Four strictly correlated electrons in a dome-shaped cloud with an exponential core

In continuous three-dimensional space, four electrons have a density ρ that is the sum of a part ∝ exp(−2r), holding 0.5, and a part ∝ (1 − r²/100) for r < 10, holding 3.5. Pairs at distance d repel with w = exp(−d/5)/d. V is the least mean repulsion of any plan, a joint distribution of the 4 positions with density ρ.

Bounds on V are rounded outwards (lower ones down, upper ones up), and percentages come from the printed numbers.

A first bound uses only ∫r²ρ = 0.5·3 + 3.5·(300/7) = 151.5. As Σ_{i<j} d² = 4Σ|r_i|² − |Σr_i|², the mean d² of the 6 pairs is at most (2/3)·151.5 = 101, and since w is falling and convex in d², V is at least 6 times w at that d²: V ≥ 0.079.

Upper bounds. The mean number N(r) within r is 1, 2, … at r = 4.00, 6.03, 7.58. Cut ρ into 1600 thin shells of equal weight, deal them into 400 equally likely configurations, optimize each one's angles and rotate it at random. Placing electrons at N(r) = t, 1 + t, 2 + t, … for 0 < t < 1 gives V ≤ 0.123896, the zigzag t, 2 − t, 2 + t, 4 − t gives 0.115958, and annealing the deal gives 0.114439 (5 s).

Lower bounds. Suppose w ≥ g = u(r) + u(r′) + Σ_{l≤L} K_l(r, r′) P_l(cos θ) at all radii and mutual angles θ, where each kernel K_l is positive semidefinite. Summed over all pairs and self-pairs, its term is a sum of squared multipole moments, which average at least those of ρ (zero for l > 0). So V ≥ 3∫ρu + ½∬ρρK₀ − ½Σ∫ρK_l(r, r). A semidefinite program finds g in 18 radial splines, and interval arithmetic checks it everywhere, lowering it slightly where needed. Gaps to the best plan are relative to its repulsion:
L | unknowns | V ≥ | gap | time | g at r = r′ = 6
0 | 171 | 0.075407 | 34% | 4 s | 0.0076
1 | 342 | 0.114380 | 0.052% | 5 s | 0.0200 + 0.0169 cos θ
2 | 513 | 0.114381 | 0.051% | 4 s | 0.0200 + 0.0169 cos θ
3 | 684 | no gain | 0.051% | 6 s | 0.0200 + 0.0169 cos θ
Terms of g under 0.00005 in size are left out.

So 0.114381 ≤ V ≤ 0.114439. What follows is uncertified.

The bound's derivative approximates the Kantorovich potential v = δV/δρ; a trap −v would balance the repulsion. The last three columns are averages over the best plan, for an electron at r and for the count within r:
r | N(r) | ρ | v − v(9.1) | outward force | distance to nearest neighbour | count's variance
1.1 | 0.20 | 0.020 | 0.125 | 0.013 | 7.5 | 0.16
2.6 | 0.59 | 0.0028 | 0.101 | 0.019 | 7.2 | 0.24
4 | 1.00 | 0.0018 | 0.0736 | 0.020 | 7.0 | 0.10
4.9 | 1.38 | 0.0016 | 0.0565 | 0.018 | 7.2 | 0.45
5.7 | 1.80 | 0.0014 | 0.0426 | 0.017 | 7.3 | 0.85
6.4 | 2.23 | 0.0012 | 0.0315 | 0.015 | 7.4 | 0.95
7 | 2.62 | 0.0011 | 0.0230 | 0.013 | 7.5 | 0.66
7.6 | 3.01 | 0.00088 | 0.0154 | 0.012 | 7.7 | 0.15
8.2 | 3.38 | 0.00068 | 0.00866 | 0.010 | 8.6 | 0.23
9.1 | 3.82 | 0.00036 | 0 | 0.0089 | 10 | 0.15

How closely the rounded series for g follow w at r = r′ = 6:
θ | w | L = 1 | L = 2
15° | 0.4667 | 0.0363 | 0.0363
30° | 0.1730 | 0.0346 | 0.0346
45° | 0.0869 | 0.0320 | 0.0320
60° | 0.0502 | 0.0285 | 0.0285
75° | 0.0318 | 0.0244 | 0.0244
90° | 0.0216 | 0.0200 | 0.0200
105° | 0.0156 | 0.0156 | 0.0156
120° | 0.0120 | 0.0116 | 0.0116
150° | 0.0085 | 0.0054 | 0.0054
180° | 0.0076 | 0.0031 | 0.0031

Each program's dual is a relaxed pair distribution. In any plan 4 + 2⟨Σ_{i<j} P_l(cos θ)⟩ is a mean square, but these distributions need to keep it nonnegative only for l ≤ L:
l | L = 1 | L = 2 | plan
1 | 0.2 | 0.2 | 0.2
2 | 0.4 | 0.4 | 0.2
3 | 8 | 8 | 8
4 | 4 | 4 | 4
5 | 1.2 | 1.2 | 1.2
6 | 6 | 5 | 5

Some of the plan's configurations, as radii and angles from the outermost, with their repulsion before rounding:
7.8 at 0°, 7.3 at 113°, 7.3 at 113°, 0.76 at 97°: repulsion 0.104
8.1 at 0°, 6.6 at 108°, 6.6 at 108°, 1.4 at 97°: repulsion 0.110
8.4 at 0°, 6.0 at 105°, 5.8 at 104°, 2.2 at 97°: repulsion 0.116
8.9 at 0°, 5.3 at 102°, 5.0 at 101°, 3.0 at 96°: repulsion 0.121
9.4 at 0°, 4.7 at 99°, 4.6 at 99°, 3.7 at 96°: repulsion 0.122